Bound states of a network with three attractive vertices and four leads

The wires are AB, AD, DF of length 2; BC, CE, DE of length 3. Half-infinite leads start at B (two of them), C and D. A continuous ψ has the energy ∫ψ′² + Σαψ(vertex)², with α = −1 at A, D and E; α = 0 at B, C and F. Count the levels λ = −κ² below the continuum, and bound them.

Bounds on λ and κ are rounded outwards (lower ones down, upper ones up), and for the supersolution κ coth κℓ is rounded down and κ/sinh κℓ up. Percentages and factors come from the printed bounds, and are rounded up.

For given vertex values, named after the vertices, the least energy is approached with ψ linear on the wires and nearly constant on the leads:

5B²/6 + 2C²/3 + D²/3 − E²/3 + F²/2 − AB − AD − 2BC/3 − 2CE/3 − 2DE/3 − DF
= (1/2)(F − D)² + (5/6)(B − 3A/5 − 2C/5)² − (3/10)(A + 2C/3 + 5D/3)² + (2/3)(C + D/2 − E/2)² + (1/2)(D − E/3)² − (5/9)E².

With two negative squares, there are exactly two negative levels.

Cutting every wire at its midpoint lowers all levels, and forcing ψ = 0 at a vertex's neighbours raises the lowest. Either way, each attractive vertex is left at the centre of a star, whose κ solves one equation.

vertex | cut star | pinned star
A | κ[2 tanh(κ)] = 1, κ ≤ 0.772 | unbound: Σ1/ℓ = 1 ≥ 1
D | κ[1 + 2 tanh(κ) + tanh(3κ/2)] = 1, κ ≤ 0.424 | unbound: Σ1/ℓ = 4/3 ≥ 1
E | κ[2 tanh(3κ/2)] = 1, κ ≤ 0.661 | κ[2 coth(3κ)] = 1, κ ≥ 0.429

So −0.596 ≤ λ₁ ≤ −0.184.

For given vertex values, the least energy plus κ²∫ψ² is a quadratic form. Its matrix Q has the diagonal α + κ×(leads) + Σκ coth κℓ and the off-diagonals −κ/sinh κℓ. At κ = 0.53, (κ coth κℓ, κ/sinh κℓ) is (0.674, 0.418) for ℓ = 2; (0.575, 0.226) for ℓ = 3. Rounded down and applied to (39, 8, 8, 24, 50, 15), Q gives

A: 0.348×39 − 0.418×(8 + 24) = 0.196
B: 2.309×8 − 0.418×39 − 0.226×8 = 0.362
C: 1.680×8 − 0.226×(8 + 50) = 0.332
D: 1.453×24 − 0.418×(39 + 15) − 0.226×50 = 1
E: 0.150×50 − 0.226×(8 + 24) = 0.268
F: 0.674×15 − 0.418×24 = 0.078

Such a positive vector with no negative row (a supersolution) makes Q positive semidefinite, so λ₁ ≥ −0.2809. In general Q has one negative pivot for each level below −κ². Take the pivots from A to F.

At κ = 0.524 they are 0.342, 1.78, 1.64, 0.772, 0.038, 0.015, and at 0.523 the negative one is F's −0.032, so −0.2746 ≤ λ₁ ≤ −0.2735.
At κ = 0.407 they are 0.212, 0.953, 1.30, −0.851, 0.033, 0.010, and at 0.406 the negative ones are D's −0.88 and F's −0.076, so −0.16565 ≤ λ₂ ≤ −0.16483.

Against those upper bounds, κ² of the deepest cut stars overstates the binding energies by at most a factor of 2.2 and a factor of 2.7, and the supersolution, with κ set just above the numerical ground state's, overstates the first by at most 2.8%.

With R the inverse of the zero-energy form's matrix, changing one α by −1/Rᵥᵥ makes that form singular, and a level passes through zero.

vertex | α | Rᵥᵥ | the count becomes
A | −1 | −1/5 | 1 for α ≥ 4
B | 0 | 9/5 | 3 for α < −5/9 ≈ −0.556
C | 0 | 9/5 | 3 for α < −5/9 ≈ −0.556
D | −1 | 9/5 | 3 for α < −14/9 ≈ −1.56
E | −1 | −9/5 | 1 for α ≥ −4/9 ≈ −0.444
F | 0 | 19/5 | 3 for α < −5/19 ≈ −0.263